Raising a 2-RDM bound without knowing the answer: 9 electrons in 7 orbitals of NO at 1.60 Å

NO, with its nuclei 1.60 Å apart along z. We keep 9 electrons in 7 localized ROHF/cc-pVDZ orbitals of the doublet, and freeze the other 6. Filled in the mean field: 1 = σ(N–O), 2 = s(N), 3 = px(O), 4 = πy(N–O). Half filled: 5 = px(N). Empty: 6 = πy*(N–O), 7 = σ*(N–O).

H = Σ h_pq E_pq + ½ Σ (pq|rs)(E_pq E_rs − δ_qr E_ps), where E_pq = a_p†a_q + b_p†b_q, and a and b annihilate up and down electrons. Our bounds are for this finite model, defined by these rounded integrals, with h_pq = h_qp, (pq|rs) = (qp|rs) = (rs|pq) and all others zero. Repulsion integrals under 8 were replaced by their mean field. All energies are in millihartree.
h11 = −4959, h22 = −4547, h33 = −4367, h44 = −4305, h55 = −4303, h66 = −4311, h77 = −4458, h12 = −308, h17 = 38, h27 = −211, h35 = −1, h46 = 40
(11|11) = 682, (11|22) = 496, (11|33) = 522, (11|44) = 519, (11|55) = 540, (11|66) = 538, (11|77) = 637, (22|22) = 753, (22|33) = 292, (22|44) = 355, (22|55) = 670, (22|66) = 597, (22|77) = 464, (33|33) = 739, (33|44) = 588, (33|55) = 352, (33|66) = 415, (33|77) = 590, (44|44) = 585, (44|55) = 390, (44|66) = 465, (44|77) = 558, (55|55) = 704, (55|66) = 578, (55|77) = 500, (66|66) = 601, (66|77) = 524, (77|77) = 668
(12|12) = 40, (13|13) = 27, (14|14) = 33, (15|15) = 28, (16|16) = 23, (17|17) = 208, (24|24) = 25, (25|25) = 125, (26|26) = 102, (27|27) = 47, (34|34) = 28, (35|35) = 48, (36|36) = 11, (37|37) = 28, (45|45) = 9, (46|46) = 158, (47|47) = 26, (56|56) = 29, (57|57) = 24, (67|67) = 26
(11|12) = 54, (11|17) = 25, (11|27) = 56, (22|12) = −29, (22|17) = 171, (22|27) = −53, (22|35) = 84, (22|46) = 160, (33|12) = 17, (33|17) = −167, (33|27) = 49, (33|35) = −104, (33|46) = −160, (44|12) = 21, (44|17) = −100, (44|27) = 41, (44|35) = −54, (44|46) = −116, (55|12) = 21, (55|17) = 151, (55|35) = 80, (55|46) = 125, (66|12) = 19, (66|17) = 84, (66|27) = 13, (66|35) = 33, (66|46) = 78, (77|12) = 28, (77|17) = −53, (77|27) = 46, (77|35) = −28, (77|46) = −51
(12|17) = 18, (12|27) = 41, (13|15) = 10, (13|25) = 16, (13|37) = −21, (13|57) = 15, (14|16) = 9, (14|24) = 10, (14|26) = 21, (14|47) = −12, (14|67) = 25, (15|25) = 26, (15|37) = 8, (15|57) = 23, (16|24) = 12, (16|26) = 19, (16|47) = 17, (16|67) = 14, (17|27) = −12, (17|35) = 81, (17|46) = 148, (23|25) = 25, (24|26) = 50, (24|67) = 9, (25|57) = 22, (26|67) = 19, (27|35) = −8, (27|46) = −17, (34|36) = −15, (34|56) = 8, (35|46) = 72, (45|56) = 13

We want a good lower bound on the energy E of the lowest doublet, and will compare with a trial state only at the end. The variational 2-RDM (two-electron reduced density matrix) lower bound, or bootstrap, is a semidefinite program. Its unknowns are the one- and two-body moments (expectation values), and it minimizes ⟨H⟩ under conditions that the true state meets. The moments that it finds, the minimizer, need not be those of any state. They can be taken real, and averaged over spin rotations and the changes of orbitals' signs that leave H unchanged. For an open shell, averaging over rotations makes the program smaller but the bound weaker. We start with the sum rules ⟨N⟩ = 9, ⟨E_pq N⟩ = 9⟨E_pq⟩ and ⟨S²⟩ = ¾, and with ⟨O†O⟩ ≥ 0 for every O that removes two electrons (the P condition), adds two (Q) or moves one (G). At each step we try further conditions, going on to larger ones, up to a limit, if none gains much. We shortlist them by their results, and from that list keep the cheapest that gains at least two thirds as much as the best.

For orbital 1, say, α1 = a1†a1, β1 = b1†b1, α1′ = 1 − α1, n1 = E11, m1 = 2 − n1, q1 = n1 − 1, S1 is its spin, and z1, s1 and d1 project on zero, single and double occupation. Numbers are computed in floating point unless they are called proved. Proved bounds are rounded outwards. Unproved energies and gains can be off by 1 in their last digit, as we round them so that they add up. Working uses the printed numbers, an expectation value given without working uses the unrounded moments, and a 0 may be a small number rounded.

Step 1. P, Q and G give −23647.126. We show a few of the moments, rounded, in units of 10⁻⁴.
moment | meaning | minimizer
n6 | electrons in πy*(N–O) | 5578
m4 | holes in πy(N–O) | 2528
m3 | holes in px(O) | 2005
m4n6 | holes in πy(N–O) times electrons in πy*(N–O) | 4323
m1n7 | holes in σ(N–O) times electrons in σ*(N–O) | 2044
m3n6 | holes in px(O) times electrons in πy*(N–O) | 1722
S4·S5 | spin correlation of πy(N–O) and px(N) | −1092
S3·S5 | spin correlation of px(O) and px(N) | −910
S5·S6 | spin correlation of px(N) and πy*(N–O) | 891
E64² | a pair from πy(N–O) to πy*(N–O) | −3475
E71E64 | electrons from σ(N–O) to σ*(N–O) and from πy(N–O) to πy*(N–O) | −3128
E71 | an electron from σ(N–O) to σ*(N–O) | −2684

Erdahl's T1 condition is ⟨O†O + OO†⟩ ≥ 0 for any sum O of products of three annihilators. The three-body terms cancel. T2 is like T1, but for products of a creator followed by two annihilators. The negative eigenvalues of the whole T1 matrix, over spin orbitals, add up to −6082 in those units, with most weight on products of the orbitals 466 (14%), 355 (13%), 356 (8%) and 456 (8%). Those of T2 add up to −22968, led by 4†45 (5%), 4†46 (4%), 6†17 (4%) and 7†17 (3%).

To find the numbered tests, we scan thousands of simple inequalities at the minimizer, and pick a few that it breaks, favouring short ones with a large estimated gain.

(1) An odd number of electrons in s(N) and px(O) leaves a net spin. With Y = m2 + m3 − 2 q5 − 1 and T = S2 + S3, Y + 2Tz is odd, so its square is at least 1, and averaging over rotations gives 3Y² + 4T² ≥ 3.
⟨Y²⟩ = ⟨5 − m2 − m3 + 4 q5 + 2 z2 + 2 z3 − 4 s5 + 2 m2m3 − 4 m2q5 − 4 m3q5⟩ = 50000 − 393 − 2005 + 4(−932) + 2(97) + 2(131) − 4(8863) + 2(216) − 4(130) − 4(792) = 5622
⟨T²⟩ = ⟨¾ s2 + ¾ s3 + 2 S2·S3⟩ = ¾(199) + ¾(1744) + 2(−98) ≈ 1261
⟨3Y² + 4T² − 3⟩ = 3(5622) + 4(1261) − 30000 = −8090, which is impossible.

(2) X = n6 − m4, the electrons in πy(N–O) and πy*(N–O) less 2, takes integer values, so X² ≥ X.
⟨X⟩ = ⟨n6 − m4⟩ = 5578 − 2528 = 3050
⟨X²⟩ = ⟨m4 + n6 + 2 z4 + 2 d6 − 2 m4n6⟩ = 2528 + 5578 + 2(647) + 2(547) − 2(4323) = 1848
⟨½X(X − 1)⟩ = ½(1848) − ½(3050) = −601, which is impossible.

Braces limit O to some orbitals. Three sets in braces give the orbitals for each of O's three factors. Doublet or quartet limits O to that spin. We can ask that a few orbitals have a positive reduced density matrix, with only the electron numbers and spins that the other orbitals can complete. Its higher moments are new unknowns, shared with any other condition on those orbitals.
A condition's cost is its number of Lagrange multipliers: one for an equation or inequality, and r(r + 1)/2 for each spin block with r rows, which makes 3724 for P, Q and G. Its least eigenvalue is that of its matrix at the current minimizer, in the moments' units, with a row for each distinct product of operators. Its gain is the rise in the bound when we add it and solve again. A density matrix has a row for each allowed state. Higher moments are chosen to make the least eigenvalue as large as possible, even where kept conditions share them.
To search for good orbitals for a type of condition, we estimate the gains of many choices, solve with up to three of the most promising, and list the best. Other candidates may just take the orbitals of a numbered test. In all we solve with 12 conditions, and list 7.
condition | cost | least eigenvalue | gain
density matrix of {4,6} | 15 | −89 | 1.361
doublet T2 on {1,2,7}†{6}{4,6} | 45 | −243 | 1.434
quartet T2 on {1,2,7} | 45 | −23 | 0.392
density matrix of {2,3,5} | 104 | −25 | 1.565
T1 on {5,6}{3,4,5}{3,4,6} | 181 | −458 | 4.245
T1 on {3,4,5,6} | 220 | −474 | 4.300
density matrices of {1,2,7}, {1,5,7} and {1,6,7} | 312 | −11 | 2.789
We keep T1 on {5,6}{3,4,5}{3,4,6}, and the bound rises to −23642.881.

Step 2. From here on we mostly pick moments that have changed a lot, or that a test below depends on.
moment | meaning | last minimizer | minimizer
z3 | px(O) empty | 131 | 96
S1·S7 | spin correlation of σ(N–O) and σ*(N–O) | −630 | −686
S4·S5 | spin correlation of πy(N–O) and px(N) | −1092 | −403
S5·S6 | spin correlation of px(N) and πy*(N–O) | 891 | 401
E53 | an electron from px(O) to px(N) | 2142 | 2431

The negative eigenvalues of T1 add up to −2264, led by 157 (13%), 147 (10%), 467 (9%) and 117 (7%). Those of T2 add up to −17260, led by 7†17 (4%), 7†67 (4%), 6†17 (3%) and 7†57 (3%).

(3) X = m3 − q5, or 3 less the electrons in px(O) and px(N), takes integer values, so X² ≥ X.
⟨X⟩ = ⟨m3 − q5⟩ = 2121 − (−909) = 3030
⟨X²⟩ = ⟨1 + m3 + 2 z3 − s5 − 2 m3q5⟩ = 10000 + 2121 + 2(96) − 8193 − 2(752) = 2616
⟨½X(X − 1)⟩ = ½(2616) − ½(3030) = −207, which is impossible.

(4) W = 3 S1·S7 − 5 S1·S5 vanishes unless σ(N–O) has an unpaired electron. If only orbital 7 has one too, W ≥ −9/4, and if only 5 has, W ≥ −5/4. If both have, W is −½ in the quartet and −3 or 4 in the doublets. So W ≥ −3 s1.
⟨3 s1 + 3 S1·S7 − 5 S1·S5⟩ = 3(1070) + 3(−686) − 5(326) = −478, which is impossible.

We solve with 35 conditions, and list 12. From a long list like this one we also drop some at random, but never the best of all.
condition | cost | least eigenvalue | gain
(3) alone | 1 | – | 0.564
T1 on {7}{1,2}{1,2,4,5} | 93 | −101 | 0.579
density matrix of {1,2,7} | 104 | −4.3 | 1.417
doublet T2 on {1,4,6,7}†{3,5}{3,5} | 136 | −209 | 0.664
(4) for every choice of orbitals | 210 | – | 0.128
T1 on {1,2,5,7} | 220 | −134 | 0.709
density matrix of {3,4,5,6} | 847 | −8.9 | 5.425
T1 on {1,2,4,6,7} | 875 | −155 | 1.510
doublet T2 on {1,3,5,7}†{4,5,6}{3,4,5,6} | 1830 | −176 | 1.255
T1 on {1,2,4,5,6,7} | 2695 | −155 | 1.887
T2 on {1,3,4,7}†{1,6,7}{2,3,6,7} | 3906 | −117 | 1.321
T1 on {1,2,5,6}{2,5,6,7}{1,3,4,5,6,7} | 4206 | −165 | 2.444
We keep the density matrix of {3,4,5,6}, and the bound rises to −23637.456.

Step 3. The unit is now 10⁻³.
moment | meaning | last minimizer | minimizer
q5 | excess electrons in px(N) | −91 | 19
m4n7 | holes in πy(N–O) times electrons in σ*(N–O) | 83 | 97
S1·S4 | spin correlation of σ(N–O) and πy(N–O) | −26 | −32
S3·S5 | spin correlation of px(O) and px(N) | −102 | −26
E64² | a pair from πy(N–O) to πy*(N–O) | −344 | −421

The negative eigenvalues of T1 add up to −144, led by 157 (18%), 147 (15%), 117 (10%) and 177 (9%). Those of T2 add up to −1139, led by 7†17 (6%), 6†17 (5%), 7†67 (4%) and 7†47 (4%).

(5) An odd number of electrons in σ(N–O), s(N), πy(N–O) and σ*(N–O) leaves a net spin. With Y = m1 + m2 + m4 − n7 − 1 and T = S1 + S2 + S4 + S7, Y + 2Tz is odd, so 3Y² + 4T² ≥ 3.
⟨Y²⟩ = ⟨1 − m1 − m2 − m4 + 3 n7 + 2 z1 + 2 z2 + 2 z4 + 2 d7 + 2 m1m2 + 2 m1m4 − 2 m1n7 + 2 m2m4 − 2 m2n7 − 2 m4n7⟩ = 1000 − 145 − 42 − 302 + 3(170) + 2(21) + 2(11) + 2(70) + 2(34) + 2(15) + 2(76) − 2(199) + 2(17) − 2(45) − 2(97) = 827
⟨T²⟩ = ⟨¾ s1 + ¾ s2 + ¾ s4 + ¾ s7 + 2 S1·S2 + 2 S1·S4 + 2 S1·S7 + 2 S2·S4 + 2 S2·S7 + 2 S4·S7⟩ = ¾(103) + ¾(20) + ¾(162) + ¾(103) + 2(−2) + 2(−32) + 2(−66) + 2(−3) + 2(−12) + 2(18) = 97
⟨3Y² + 4T² − 3⟩ = 3(827) + 4(97) − 3000 = −131, which is impossible.

We solve with 7 conditions, and list 6.
condition | cost | least eigenvalue | gain
(5) alone | 1 | – | 0.257
density matrices of {1,2,5}, {1,2,7}, {1,5,7} and {2,5,7} | 416 | −1.3 | 2.717
density matrix of {1,2,4,7} | 847 | −0.19 | 2.875
density matrix of {1,2,5,7} | 847 | −0.50 | 3.848
T1 on {1,2,5,6}{2,5,6,7}{1,3,4,5,6,7} | 4206 | −14 | 1.966
doublet T2 on {1,2,5,7}†{1,2,7}{1,2,4,5,6} | 5460 | −19 | 2.774
We keep the density matrices of {1,2,5}, {1,2,7}, {1,5,7} and {2,5,7}, and the bound rises to −23634.739.

Step 4. The unit is now 10⁻⁴.
moment | meaning | last minimizer | minimizer
z1 | σ(N–O) empty | 211 | 227
S1·S5 | spin correlation of σ(N–O) and px(N) | 312 | 116
S1·S6 | spin correlation of σ(N–O) and πy*(N–O) | 215 | 262
S5·S7 | spin correlation of px(N) and σ*(N–O) | −265 | −125
E61E74 | electrons from σ(N–O) to πy*(N–O) and from πy(N–O) to σ*(N–O) | −28 | −111

The negative eigenvalues of T1 add up to −1178, led by 167 (13%), 177 (11%), 147 (11%) and 466 (9%). Those of T2 add up to −10213, led by 6†17 (6%), 7†17 (5%), 1†17 (4%) and 7†67 (4%).

(6) W = 3 S1·S7 − 5 S1·S6 vanishes unless σ(N–O) has an unpaired electron. If only orbital 7 has one too, W ≥ −9/4, and if only 6 has, W ≥ −5/4. If both have, W is −½ in the quartet and −3 or 4 in the doublets. So W ≥ −3 s1.
⟨3 s1 + 3 S1·S7 − 5 S1·S6⟩ = 3(990) + 3(−654) − 5(262) = −302, which is impossible.

We solve with 8 conditions, and list 5.
condition | cost | least eigenvalue | gain
density matrix of {1,6,7} | 104 | −14 | 0.378
density matrix of {1,2,5,7} | 847 | −0.72 | 1.131
T1 on {1,5,7}{1,6,7}{2,3,4,5,6,7} | 2206 | −94 | 0.513
quartet T2 on {1,2,3,4,6,7} | 4095 | −123 | 1.648
doublet T2 on {1,2,4,6,7}†{1,2,4,6}{1,4,6,7} | 6670 | −225 | 2.343
We keep quartet T2 on {1,2,3,4,6,7}, and the bound rises to −23633.091.

Step 5.
moment | meaning | last minimizer | minimizer
q5 | excess electrons in px(N) | 163 | 34
S3·S5 | spin correlation of px(O) and px(N) | −252 | −385
S6·S7 | spin correlation of πy*(N–O) and σ*(N–O) | −371 | −241
E53 | an electron from px(O) to px(N) | 1401 | 1501
E64 | an electron from πy(N–O) to πy*(N–O) | 1983 | 1965

The negative eigenvalues of T1 add up to −550, led by 177 (20%), 167 (14%), 466 (10%) and 157 (6%). Those of T2 add up to −4968, led by 1†17 (4%), 5†17 (4%), 6†17 (4%) and 7†17 (3%).

condition | cost | least eigenvalue | gain
density matrices of {1,2,5,7} and {1,3,5,7} | 1694 | −2.7 | 1.760
doublet T2 on {1,2,4,6,7}†{1,2,4,6}{1,4,6,7} | 6670 | −104 | 1.283
all of T1 | 6958 | −103 | 1.068
doublet T2 on {1,2,3,4,5,6}†{1,2,4}{1,2,4,6,7} | 8001 | −87 | 0.634
We keep the density matrices of {1,2,5,7} and {1,3,5,7}, and the bound rises to −23631.331.

Step 6.
moment | meaning | last minimizer | minimizer
d7 | σ*(N–O) doubly occupied | 304 | 288
m1 | holes in σ(N–O) | 1439 | 1432
q5 | excess electrons in px(N) | 34 | 123
S3·S5 | spin correlation of px(O) and px(N) | −385 | −290
E64² | a pair from πy(N–O) to πy*(N–O) | −4186 | −4261

The negative eigenvalues of T1 add up to −262, led by 177 (22%), 167 (17%), 466 (17%) and 467 (9%). Those of T2 add up to −3225, led by 6†17 (5%), 1†17 (4%), 4†46 (4%) and 7†17 (4%).

(7) This tests the amplitude for moving a pair from s(N) to σ*(N–O) with the T1 operators u = a1a7b7, v = a1a2b2, w = a1a3b3 and x = a1a4b4, writing (u,v) for ⟨u†v + vu†⟩.
(u,u) = ⟨α1α7β7 + α1′α7′β7′⟩ = ⟨½ m1 + d7 − ½ m1n7⟩ = 62
(v,v) = ⟨α1α2β2 + α1′α2′β2′⟩ = ⟨1 − ½ m1 − m2 + z2 + ½ m1m2⟩ = 9034
(w,w) = ⟨α1α3β3 + α1′α3′β3′⟩ = ⟨1 − ½ m1 − m3 + z3 + ½ m1m3⟩ = 8488
(x,x) = ⟨α1α4β4 + α1′α4′β4′⟩ = ⟨1 − ½ m1 − m4 + z4 + ½ m1m4⟩ = 7303
(u,v) = ⟨a7†b7†b2a2⟩ = ⟨½ E72²⟩ = −478
(u,w) = ⟨a7†b7†b3a3⟩ = ⟨½ E73²⟩ = −446
(u,x) = ⟨a7†b7†b4a4⟩ = ⟨½ E74²⟩ = −453
(v,w) = ⟨a3†b3†b2a2⟩ = ⟨½ E32²⟩ = 49
(v,x) = ⟨a4†b4†b2a2⟩ = ⟨½ E42²⟩ = 186
(w,x) = ⟨a4†b4†b3a3⟩ = ⟨½ E43²⟩ = 101
For O = 19u + v + w + x, (O,O) = 361(62) + 9034 + 8488 + 7303 + 38(−478) + 38(−446) + 38(−453) + 2(49) + 2(186) + 2(101) = −4447, which is impossible.

We solve with 7 conditions, and list 5.
condition | cost | least eigenvalue | gain
(7) alone | 1 | – | 0.060
(7) with any coefficients | 10 | −13 | 0.062
T1 on {1,2,3,4,6,7} | 2695 | −46 | 0.577
doublet T2 on {1,2,4,6,7} | 7875 | −103 | 1.473
quartet T2 | 10878 | −37 | 1.061
We keep doublet T2 on {1,2,4,6,7}, and the bound rises to −23629.858.

We stop here, as the conditions' gains have become small next to their total so far.

How much is still missing? The bound has risen by 17.268, while the sum of T2's negative eigenvalues, in units of 10⁻³, has gone from −2297 to −207. But that sum can't see what T2 itself misses, so a small one doesn't mean a small gap. To know, we need an upper bound.
A configuration lists the number of electrons in each orbital. The upper bound comes from a trial state, here the lowest doublet eigenvector, at −23615.598. Its main configurations, with their weights rounded down, are 2222100 66.6%, 2221110 11.1%, 2220120 5.9%, 1221111 4.9%, 1222101 2.3%, 2212200 1.9%. So the gap was 31.528 and is now 14.260, with 55% of it closed.

T2′ extends T2 by letting each of its two squares add its own single annihilators, on any of the same orbitals, to O.
These six additions cost 15108. Leaving out each addition in turn would lose 0.000, 3.997, 0.000, 0.231, 1.676 and 1.473. So the density matrices of {1,2,5}, {1,2,7}, {1,5,7} and {2,5,7}, for one, could now be dropped. For comparison, P, Q and G would leave 23.678 with all of T1 at a cost of 6958, or 5.259 with all of T2′ at a cost of 74781.

For the member of the multiplet with Sz = S, which S₊ annihilates, instead of the average over rotations, P, Q and G alone would cost 10675 and leave an energy gap of 18.603.

For the conditions that we kept, the Lagrange multipliers write H as a constant plus terms with nonnegative expectation values (a sum-of-squares certificate, too long to print). Rounding them and the trial state, checking in exact arithmetic and rounding the result outwards proves −23629.859 ≤ E ≤ −23615.598.
Evaluating the certificate in the trial state shows where the remaining gap is, rounded so as to add up: 0.016 in P, 1.708 in Q, 7.671 in G, 1.554 in the density matrix of {3,4,5,6}, 0.004 in the density matrices of {1,2,5}, {1,2,7}, {1,5,7} and {2,5,7}, 0.524 in quartet T2 on {1,2,3,4,6,7}, 1.229 in the density matrices of {1,2,5,7} and {1,3,5,7} and 1.554 in doublet T2 on {1,2,4,6,7}. The other condition has under 0.001.